Two-electron density-matrix bounds for FBN, (7e, 6o)

The model geometry is linear, with these bond lengths in Å: B–N 1.31; B–F 1.28. H is the Coulomb Hamiltonian of 7 electrons in the 6 natural orbitals of a ²B₂ CASSCF/cc-pVDZ solution, with 7 inner orbitals (7 a₁) kept full. This finite model is defined by its integrals in double precision, and its lower bounds say nothing about the continuum.

Orbitals (C2v labels; main atomic weights; outer means beyond the valence shells):
1 (b₁), 2 (b₂): F 2pπ
3 (b₁): π(B–N); N 2p 68%, B 2p 28%
4 (b₂): π(B–N); N 2p 78%, B 2p 19%
5 (b₁): π*(B–N); B 2p 62%, N 2p 31%
6 (b₂): partly outer π

The determinant Φ with occupations |222100⟩ and unpaired spins up lies at −178.5485 hartree. E is H's lowest doublet eigenvalue, in millihartree (mEh) from there, and −E will be called the correlation energy. How closely does each positivity condition bound E, and what does it forbid?

Energy bounds are rounded outwards (lower ones down, upper ones up). The gaps and percentages that follow come from the printed numbers, and are rounded down where marked ≥.

⟨H⟩ is linear in the one- and two-electron density matrices (the moments), so its minimum under conditions that every state obeys is a lower bound, here certified in interval arithmetic. The minimizing moments are called the optimum. With annihilators a, occupations n = a†a and their total N, ⟨B†B⟩ ≥ 0 for any linear combination B of monomials aa (D), a†a† (Q) or a†a (G). For aaa (T1) or a†aa (T2), the three-electron terms cancel in ⟨B†B + BB†⟩ ≥ 0. With S_z = S = 1/2, the sum rules are ⟨X(N↑ − 4)⟩ = ⟨X(N↓ − 3)⟩ = ⟨XS₊⟩ = 0 for X = 1 or a†a. They fix 6 ↑↑, 12 ↑↓ and 3 ↓↓ electron pairs, and 1, 6 and 3 hole pairs. The 498 distinct moments fill blocks of these sizes.
operators | A₁ | A₂ | B₁ | B₂
D, Q, ΔS_z = 0 | 18 | 18 | 0 | 0
D, Q, ΔS_z = ±1 | 6 | 9 | 0 | 0
G, ΔS_z = 0 | 36 | 36 | 0 | 0
G, ΔS_z = ±1 | 18 | 18 | 0 | 0
T1, ΔS_z = ±1/2 | 0 | 0 | 45 | 45
T1, ΔS_z = ±3/2 | 0 | 0 | 10 | 10
T2, ΔS_z = ±1/2 | 0 | 0 | 153 | 153
T2, ΔS_z = ±3/2 | 0 | 0 | 45 | 45

H couples Φ by V = 135 mEh to a function with occupations |220120⟩ that lies Δ = 899 above it, so those two alone reach about Δ/2 − √(V² + Δ²/4) = −20. Full CI (105 ²B₂ functions) gives a state Ψ with the leading weights |222100⟩ 0.967, |220120⟩ 0.020, |202102⟩ 0.0047, |112111⟩ 0.0030, |221011⟩ 0.0021, |221110⟩ 0.0018 and occupations 1.995, 1.985, 1.956, 0.999, 0.048, 0.016. Ψ proves E ≤ −45.1225 and is numerically exact, so a lower bound's gap to that is its own slack. Among cheaper upper bounds, CISD (44 functions) gives −43.62, CISDT (86 functions) gives −44.72 and CISDTQ (104 functions) gives −45.1225, with excitations counted by orbital occupations.

In the ladder, Pauli caps each spin orbital at one electron. An eigenvalue is the least value of a condition's mean square over B with coefficients of norm 1, and the last column has those below −10⁻⁵ of the next two conditions, at each optimum.
conditions | E ≥ | gap | gap over −E | seconds | eigenvalues
D | −4630 | 4584.8775 | 10161% | 0.1 | Q −2.5, G −8.9
D+Pauli | −4338 | 4292.8775 | 9514% | 0.1 | Q −1.0, G −4.7
DQ | −152.2 | 107.0775 | 237% | 0.2 | G −0.34, T1 −0.22
DG | −53.36 | 8.2375 | 18% | 0.3 | Q −0.017, T1 −0.014
DQG | −48.00 | 2.8775 | 6.4% | 0.3 | T1 −0.0074, T2 −0.011
DQG+T1 | −45.945 | 0.8225 | 1.8% | 0.5 | T2 −0.0017
DQG+T2 | −45.1428 | 0.0203 | 0.045% | 2.6 | –
DQG+T1+T2 | −45.1426 | 0.0201 | 0.045% | 3.3 | –

D alone lets orbital 2 [F 2pπ] hold 3.05 electrons, and Pauli closes 6.4% of the D gap.

The D+Pauli optimum violates Q, for example on orbitals 2 [F 2pπ] and 4 [π(B–N)]. For B = a†₂↑a†₄↑, B†B = (1−n₂↑)(1−n₄↑) = 1 − n₂↑ − n₄↑ + n₂↑n₄↑ has the rounded mean 0.000 in Ψ, but −0.874 in that optimum. In all, Q closes 98% of the D+Pauli gap. Imposing this inequality alone gains next to nothing. All of Q on these 2 orbitals gives E ≥ −3794, or 13% of the gain from Q.

The DQ optimum violates G, for example on orbitals 5 [π*(B–N)] and 6 [partly outer π]. For B = a†₅↑a₆↓, B†B = (1−n₅↑)n₆↓ = n₆↓ − n₅↑n₆↓ has the mean 0.006 in Ψ, but −0.047 in that optimum. In all, G closes 97% of the DQ gap. Imposing this inequality alone gives E ≥ −149.8, or 2.3% of the gain from G. All of G on these 2 orbitals gives E ≥ −148.1, or 3.9% of that gain.

The DG optimum violates Q, for example on orbital 1 [F 2pπ]. For B = a†₁↑a†₁↓, B†B = (1−n₁↑)(1−n₁↓) = 1 − n₁↑ − n₁↓ + n₁↑n₁↓ has the rounded mean 0.000 in Ψ, but −0.002 in that optimum. In all, Q closes 65% of the DG gap. Imposing this inequality alone gives E ≥ −53.18, or 3.4% of the gain from Q.

The DQG optimum violates T1, for example on orbitals 3, 4 [π(B–N)] and 5 [π*(B–N)]. Take B₁ = a₅↓a₅↑a₄↓ and B₂ = a₄↓a₃↓a₃↑ (braces are anticommutators).
rounded mean of | Ψ | DQG
{B₁†, B₁} = n₄↓n₅↑n₅↓ + (1−n₄↓)(1−n₅↑)(1−n₅↓) = 1 − n₄↓ − n₅↑ − n₅↓ + n₄↓n₅↑ + n₄↓n₅↓ + n₅↑n₅↓ | 0.972 | 0.965
{B₂†, B₂} = n₃↑n₃↓n₄↓ + (1−n₃↑)(1−n₃↓)(1−n₄↓) | 0.021 | 0.014
{B₁†, B₂} = [n₄↓ + (1−n₄↓)]a†₅↑a†₅↓a₃↓a₃↑ = a†₅↑a†₅↓a₃↓a₃↑ | −0.138 | −0.139
In the last column the cross term's size exceeds the Cauchy–Schwarz limit √(0.965×0.014) = 0.116. For B = B₁ + 6B₂, ⟨B†B + BB†⟩ = 0.965 + 36×0.014 − 12×0.139 = −0.199, against 0.072 in Ψ. In all, T1 closes 71% of the DQG gap. Imposing this 2×2 block alone gives E ≥ −47.66, or 17% of the gain from T1. All of T1 on these 3 orbitals gives E ≥ −47.59, or 20% of that gain.

The DQG optimum violates T2, for example on orbitals 3, 4 [π(B–N)] and 5 [π*(B–N)]. Take B₁ = a†₃↑a₅↓a₄↓ and B₂ = a†₅↑a₄↓a₃↓.
rounded mean of | Ψ | DQG
{B₁†, B₁} = (1−n₃↑)n₄↓n₅↓ + n₃↑(1−n₄↓)(1−n₅↓) = n₃↑ − n₃↑n₄↓ − n₃↑n₅↓ + n₄↓n₅↓ | 0.973 | 0.967
{B₂†, B₂} = n₃↓n₄↓(1−n₅↑) + (1−n₃↓)(1−n₄↓)n₅↑ | 0.021 | 0.015
{B₁†, B₂} = [n₄↓ + (1−n₄↓)]a†₅↑a†₅↓a₃↓a₃↑ = a†₅↑a†₅↓a₃↓a₃↑ | −0.138 | −0.139
In the last column the cross term's size exceeds the Cauchy–Schwarz limit √(0.967×0.015) = 0.120. For B = B₁ + 6B₂, ⟨B†B + BB†⟩ = 0.967 + 36×0.015 − 12×0.139 = −0.161, against 0.073 in Ψ. In all, T2 closes 99.3% of the DQG gap. Imposing this 2×2 block alone gives E ≥ −47.74, or 9.1% of the gain from T2. All of T2 on these 3 orbitals gives E ≥ −47.61, or 14% of that gain.

The DQG+T1 optimum violates T2, for example on orbitals 1, 2 [F 2pπ], 3, 4 [π(B–N)], 5 [π*(B–N)] and 6 [partly outer π]. Take B₁ = a†₂↑a₃↑a₁↓, B₂ = a†₄↑a₅↓a₃↑ and B₃ = a†₆↑a₅↓a₃↑.
rounded mean of | Ψ | DQG+T1
{B₁†, B₁} = n₁↓(1−n₂↑)n₃↑ + (1−n₁↓)n₂↑(1−n₃↑) = n₂↑ − n₁↓n₂↑ + n₁↓n₃↑ − n₂↑n₃↑ | 0.00605 | 0.00665
{B₂†, B₂} = n₃↑(1−n₄↑)n₅↓ + (1−n₃↑)n₄↑(1−n₅↓) | 0.00168 | 0.00238
{B₃†, B₃} = n₃↑n₅↓(1−n₆↑) + (1−n₃↑)(1−n₅↓)n₆↑ | 0.00246 | 0.00115
{B₁†, B₂} = −[n₃↑ + (1−n₃↑)]a†₁↓a†₄↑a₅↓a₂↑ = −a†₁↓a†₄↑a₅↓a₂↑ | 0.00021 | 0.00028
{B₁†, B₃} = −[n₃↑ + (1−n₃↑)]a†₁↓a†₆↑a₅↓a₂↑ = −a†₁↓a†₆↑a₅↓a₂↑ | 0.00249 | 0.00255
{B₂†, B₃} = −[n₃↑n₅↓ − (1−n₃↑)(1−n₅↓)]a†₆↑a₄↑ = (1 − n₃↑ − n₅↓)a†₆↑a₄↑ | −0.00098 | −0.00124
For B = B₁ − B₂ − 2B₃, the last column gives ⟨B†B + BB†⟩ = 0.00665 + 0.00238 + 4×0.00115 − 2×0.00028 − 4×0.00255 − 4×0.00124 = −0.00209, against 0.00327 in Ψ. In all, T2 closes 98% of the DQG+T1 gap. Imposing this 3×3 block alone gives E ≥ −45.934, or 1.4% of the gain from T2.

The optima's moments, here and above, are uncertified. In this selection, n with no arrow counts both spins.
rounded mean of | Ψ | DQG+T1+T2 | DQG+T1 | DQG | DQ
n₁ | 1.995 | 1.995 | 1.994 | 1.991 | 1.848
n₂ | 1.985 | 1.985 | 1.984 | 1.983 | 1.885
n₃ | 1.956 | 1.956 | 1.952 | 1.940 | 1.587
n₄ | 0.999 | 0.999 | 1.004 | 1.018 | 1.306
n₅ | 0.048 | 0.048 | 0.048 | 0.049 | 0.239
n₆ | 0.016 | 0.016 | 0.017 | 0.019 | 0.135
a†₅↑a†₅↓a₃↓a₃↑ | −0.138 | −0.138 | −0.138 | −0.139 | −0.242
a†₆↑a†₆↓a₂↓a₂↑ | −0.069 | −0.069 | −0.071 | −0.073 | −0.122
a†₅↑a†₅↓a₁↓a₁↑ | −0.019 | −0.019 | −0.023 | −0.027 | −0.057

So −45.1426 ≤ E ≤ −45.1225. CISD provably holds at least 43.62/48.00 ≥ 90.8% of the correlation energy by DQG, and 43.62/45.1426 ≥ 96.6% by DQG+T1+T2.